⁷¹Ni in the p3/2–f5/2–p1/2–g9/2 shell model with a Gaussian force, spin 5/2

⁷¹Ni is modelled as 15 neutrons outside an inert ⁵⁶Ni core, in the finite basis of the orbits 1p3/2, 0f5/2, 1p1/2 and 0g9/2 at ε = 0, 0.8, 1.1 and 3.5 MeV. They interact only through the force v exp(−r₁₂²/b²), for oscillator orbitals of length b, with v = −24 MeV in spin singlets and 0 MeV in triplets. Bound E, the lowest of the 1,266 levels with spin I = 5/2 and either parity.

Bounds are rounded outwards (lower ones down, upper ones up). Gaps come from the printed numbers.

Some diagonal elements of the interaction V, in MeV:
f5/2–f5/2, J = 0, 2, 4: −1.19, −0.48, −0.20
f5/2–p1/2, J = 2, 3: −0.57, −0.08
f5/2–g9/2, J = 2…7: −0.02, −0.12, −0.03, −0.30, −0.03, −1.14
p1/2–p1/2, J = 0: −0.74
p1/2–g9/2, J = 4, 5: −0.04, −0.45
g9/2–g9/2, J = 0, 2, 4, 6, 8: −1.33, −0.65, −0.33, −0.20, −0.15
Between J = 0 pairs in p3/2, f5/2, p1/2, g9/2, V ≈ [−1.47, −0.46, −1.04, −0.55; −0.46, −1.19, −0.32, −1.11; −1.04, −0.32, −0.74, −0.39; −0.55, −1.11, −0.39, −1.33].

Average over all determinants of (p3/2)⁴ (f5/2)⁶ (p1/2)² (g9/2)³. Pair counts times means of the unrounded V are 6·(−0.636) for p3/2–p3/2, 24·(−0.310) for p3/2–f5/2, 8·(−0.585) for p3/2–p1/2, 12·(−0.244) for p3/2–g9/2, 15·(−0.360) for f5/2–f5/2, 12·(−0.284) for f5/2–p1/2, 18·(−0.366) for f5/2–g9/2, 1·(−0.737) for p1/2–p1/2, 6·(−0.266) for p1/2–g9/2 and 3·(−0.281) for g9/2–g9/2. With Σε = 17.5, this centroid, taken without regard to spin, is −19.94.

H is the sum over 105 pairs of V + (ε₁ + ε₂)/14, whose lowest eigenvalues are at least −2.986 (J = 0⁺), −1.685 (J = 2⁺), −1.256 (J = 0⁺) and −0.831 (J = 7⁻). So E ≥ 105·(−2.986) ≥ −313.53. By Sasaki's bound one pair state holds at most (15 − 1)/2 = 7 pairs, so filling the multiplets gives E ≥ 7·(−2.986) + 35·(−1.685) + 7·(−1.256) + 56·(−0.831) ≥ −135.21.

Minimizing ⟨H⟩ over two-body density matrices that obey necessary conditions gives a lower bound. Coupled to good angular momentum, the matrix has 65 entries, with ⟨I²⟩ = 35/4 (which fixes the spin only on average). D, Q and G require ⟨O†O⟩ ≥ 0 for O = aa, a†a† and a†a, and T1 and T2 require ⟨O†O + OO†⟩ ≥ 0 for a†a†a† and a†a†a, in blocks labelled by the rank and parity of O. Where a row's optimum clearly violates a block not yet imposed, one is named.
conditions | blocks, largest size | E ≥ | gap | violated eigenvalue | time
D | 13, 6 | −238.30 | 6873% | G(1⁺): −21 | 20 ms
DQ | 26, 6 | −46.42 | 820% | G(1⁺): −2.1 | 30 ms
DG | 29, 9 | −22.44 | 63% | Q(0⁺): −0.14 | 50 ms
DQG | 42, 9 | −22.00 | 49% | T2(3/2⁺): −0.050 | 60 ms
+T1 | 63, 16 | −22.00 | 49% | T2(3/2⁺): −0.030 | 0.1 s
+T2 | 88, 50 | −21.86 | 45% | – | 0.8 s
From above, diagonalization in the better parity sector (6,006 states, 1 s) gives −20.44. So −21.86 ≤ E ≤ −20.44 MeV, with the lower bound from the +T2 row, whose own certificate isn't printed. Gaps to that upper bound are shares of 3.17 MeV, the depth of V's lowest eigenvalue.

In the trial state, the DQG certificate's squares make up its gap of 1.56 MeV (G 95%, Q 4%, D 1%). Of its 16 G blocks, these matter most. Listed, from unrounded values, are the lowest eigenvalue at the DQ optimum, the MeV lost if the block is dropped, its squares' value in the trial state, and the main transitions in its leading square.
block | eigenvalue | loss | value | transitions
(2⁻) | −1.36 | 0.44 | 0.08 | 96% g9/2→f5/2
(1⁺) | −2.06 | 0.40 | 0.04 | 36% f5/2→p3/2, 21% f5/2→f5/2, 20% p3/2→p3/2
(3⁺) | −1.46 | 0.17 | 0.66 | 31% f5/2→f5/2, 29% f5/2→p1/2, 17% f5/2→p3/2
(4⁻) | −1.05 | 0.074 | 0.05 | 47% g9/2→p1/2, 26% g9/2→f5/2, 25% g9/2→p3/2
(3⁻) | −0.90 | 0.059 | 0.04 | 50% g9/2→p3/2, 47% g9/2→f5/2
(2⁺) | −1.73 | 0.018 | 0.01 | 32% f5/2→p3/2, 23% p1/2→p3/2, 16% p3/2→p1/2
(5⁺) | −0.53 | 0.0097 | 0.58 | 81% g9/2→g9/2, 19% f5/2→f5/2
(5⁻) | −1.05 | 0.0066 | 0.02 | 45% g9/2→f5/2, 34% g9/2→p1/2, 18% g9/2→p3/2

The orbits' occupations (uncertified), and the number of pairs in the fullest J = 0 state:
optimum | p3/2 | f5/2 | p1/2 | g9/2 | pairs
DQ | 2.83 | 3.70 | 1.18 | 7.30 | 12.97
DQG | 3.95 | 5.86 | 1.97 | 3.22 | 1.56
+T1 | 3.95 | 5.86 | 1.97 | 3.22 | 1.56
+T2 | 3.97 | 5.86 | 1.98 | 3.19 | 1.54
diagonalization | 3.99 | 5.94 | 1.99 | 3.09 | 1.01

The lowest level of each of these spins, with the same H, has these two lower bounds and upper bound:
I | DQG | +T2 | E ≤
1/2 | −22.08 | −21.97 | −18.54
3/2 | −22.05 | −21.93 | −20.24
5/2 | −22.00 | −21.86 | −20.44
7/2 | −21.92 | −21.75 | −20.73
9/2 | −21.82 | −21.61 | −21.20
11/2 | −21.70 | −21.44 | −20.32
13/2 | −21.54 | −21.23 | −20.36
These figures can't order I = 1/2, 3/2, 5/2, 7/2, 11/2 or 13/2 against I = 9/2.